Handy–Bessis bounds for a superconducting island with Josephson energy 2 cos 2φ + 12 sin 2φ + 10 cos 3φ

A superconducting island has H = 4n² + V in units of its charging energy e²/2C, with V = 2 cos 2φ + 12 sin 2φ + 10 cos 3φ. The phase φ has period 2π, and n = −i d/dφ counts Cooper pairs, with no cut-off. V has a local minimum of −21.7 at φ ≈ −0.984; a local minimum of −11.4 at φ ≈ 2.86; a local minimum of −2.83 at φ ≈ 1.34; a local maximum of −0.577 at φ ≈ 1.90; a local maximum of 14.8 at φ ≈ 0.236; a local maximum of 20.3 at φ ≈ −2.21. Bound the lowest level, E₀.

Bounds, including derived ones, are rounded outwards (lower ones down, upper ones up). Widths come from the printed numbers.

The lowest state has no node, so cₜ = ∫ψ cos tφ dφ and sₜ = ∫ψ sin tφ dφ are the moments of a positive measure. For a test function h, (H − E)h = R with
  R = −4h″ + (2 cos 2φ + 12 sin 2φ + 10 cos 3φ − E)h.
At E = E₀, ∫Rψ dφ = 0. Taking h = cos tφ and sin tφ gives
  5cₜ₊₃ + cₜ₊₂ + [4t² − E]cₜ + cₜ₋₂ + 5cₜ₋₃ + 6sₜ₊₂ − 6sₜ₋₂ = 0
  −6cₜ₊₂ + 6cₜ₋₂ + 5sₜ₊₃ + sₜ₊₂ + [4t² − E]sₜ + sₜ₋₂ + 5sₜ₋₃ = 0
With c₀ = 1, in terms of E, c₁, s₁, c₂, s₂ and s₃,
  c₃ = 0.1E − 0.2c₂ − 1.2s₂
  s₄ = 0.12E − 1.2c₁ − 0.6s₁ + 0.2Es₁ − 0.24c₂ − 0.44s₂ − 0.2s₃
  c₄ = −0.02E − c₁ + 0.2Ec₁ − 1.2s₁ − 0.96c₂ + 0.24s₂ − 1.2s₃
  s₅ = −1.2 − 0.048E − 0.96c₁ + 0.24Ec₁ − 0.32s₁ − 0.04Es₁ − 1.104c₂ − 2.824s₂ + 0.2Es₂ − 1.4s₃
  c₅ = −0.2 − 0.14E + 0.64c₁ − 0.04Ec₁ + 0.96s₁ − 0.24Es₁ − 2.72c₂ + 0.2Ec₂ + 0.48s₂ + 0.48s₃

Their Toeplitz matrix must be positive. Where that fails, some h has R > 0, which the integral above forbids at E₀. At E = −13,
  h = 10.4 − 6 cos φ + 6 sin φ − 4 sin 2φ − cos 3φ
  h″ = 6 cos φ − 6 sin φ + 16 sin 2φ + 9 cos 3φ
  R = 106.2 − 73 cos φ + 86 sin φ − 9.2 cos 2φ − 21.2 sin 2φ + 13 cos 3φ − 30 sin 3φ − 6 cos 4φ + 26 sin 4φ − cos 5φ − 26 sin 5φ − 5 cos 6φ
R is positive, with minimum 2.4 at φ ≈ −1.01. As h > 0 too, the local energy E + R/h exceeds E, and E₀ > −13 (Barta).
The table has the best bounds found as more moments are used, each with an exactly checked h. Diagonalization guides the search for E. The interval's width is relative to the first excitation energy, E₁ − E₀ ≈ 5.09.

moments up to | matrix size | E₀ | width | seconds
harmonic 4 | 5 | [−19.9, 14.8] | 6.8 | 0.03
harmonic 6 | 7 | [−11.2, −0.1] | 2.2 | 0.03
harmonic 8 | 9 | [−8.4, −5.8] | 0.51 | 0.04
harmonic 10 | 11 | [−7.44, −7.14] | 0.059 | 0.07
harmonic 12 | 13 | [−7.307, −7.281] | 0.0051 | 0.1
harmonic 14 | 15 | [−7.2950, −7.2934] | 3.1×10⁻⁴ | 0.1
harmonic 16 | 17 | [−7.294250, −7.294175] | 1.5×10⁻⁵ | 0.2
harmonic 20 | 21 | [−7.29421269, −7.29421259] | 2.0×10⁻⁸ | 0.3

Perturbation theory about the free island multiplies its lowest state by 1 + h₁ + h₂ + …, with
  h₁ = (−9 cos 2φ − 54 sin 2φ − 20 cos 3φ)/72
  h₂ = (46800 cos φ − 280800 sin φ − 14175 cos 4φ + 4860 sin 4φ + 1872 cos 5φ + 11232 sin 5φ + 2000 cos 6φ)/207360
Its energy term vanishes at order 3. Its partial sums, of the terms as rounded, compare with the best bounds on E₀ as follows.

order | energy term | sum | (sum − nearer bound)/(E₁ − E₀)
0 and 1 | 0 | 0 | 1.4
2 | −433/72 ≈ −6.014 | −6.014 | 0.25
4 | ≈ −2.124 | −8.138 | −0.17
5 | ≈ −2.963 | −11.101 | −0.75
6 | ≈ −4.451 | −15.552 | −1.6

Let E* be the lowest level for V = 2 cos 2φ + 6 sin 2φ + 10 cos 3φ. With test functions h,
  R = −4h″ + (2 cos 2φ + 6 sin 2φ + 10 cos 3φ − E)h
  5cₜ₊₃ + cₜ₊₂ + [4t² − E]cₜ + cₜ₋₂ + 5cₜ₋₃ + 3sₜ₊₂ − 3sₜ₋₂ = 0
  −3cₜ₊₂ + 3cₜ₋₂ + 5sₜ₊₃ + sₜ₊₂ + [4t² − E]sₜ + sₜ₋₂ + 5sₜ₋₃ = 0
  c₃ = 0.1E − 0.2c₂ − 0.6s₂
  s₄ = 0.06E − 0.6c₁ − 0.6s₁ + 0.2Es₁ − 0.12c₂ + 0.64s₂ − 0.2s₃
  c₄ = −0.02E − c₁ + 0.2Ec₁ − 0.6s₁ − 0.96c₂ + 0.12s₂ − 0.6s₃
At E = −8,
  h = 3.6 − sin φ − sin 2φ − cos 3φ
  h″ = sin φ + 4 sin 2φ + 9 cos 3φ
  R = 20.8 − 4 cos φ − 3 sin φ + 7.2 cos 2φ + 2.6 sin 2φ − 5 cos 3φ − sin 3φ + 3 cos 4φ − 6 sin 4φ − cos 5φ − 8 sin 5φ − 5 cos 6φ
R is positive, with minimum 1.4 at φ ≈ −1.03. Also h > 0, so E* > −8.
Moments up to harmonic 20 put E* in [−3.59675466, −3.59675457], and E* − E₀ in [3.69745793, 3.69745812].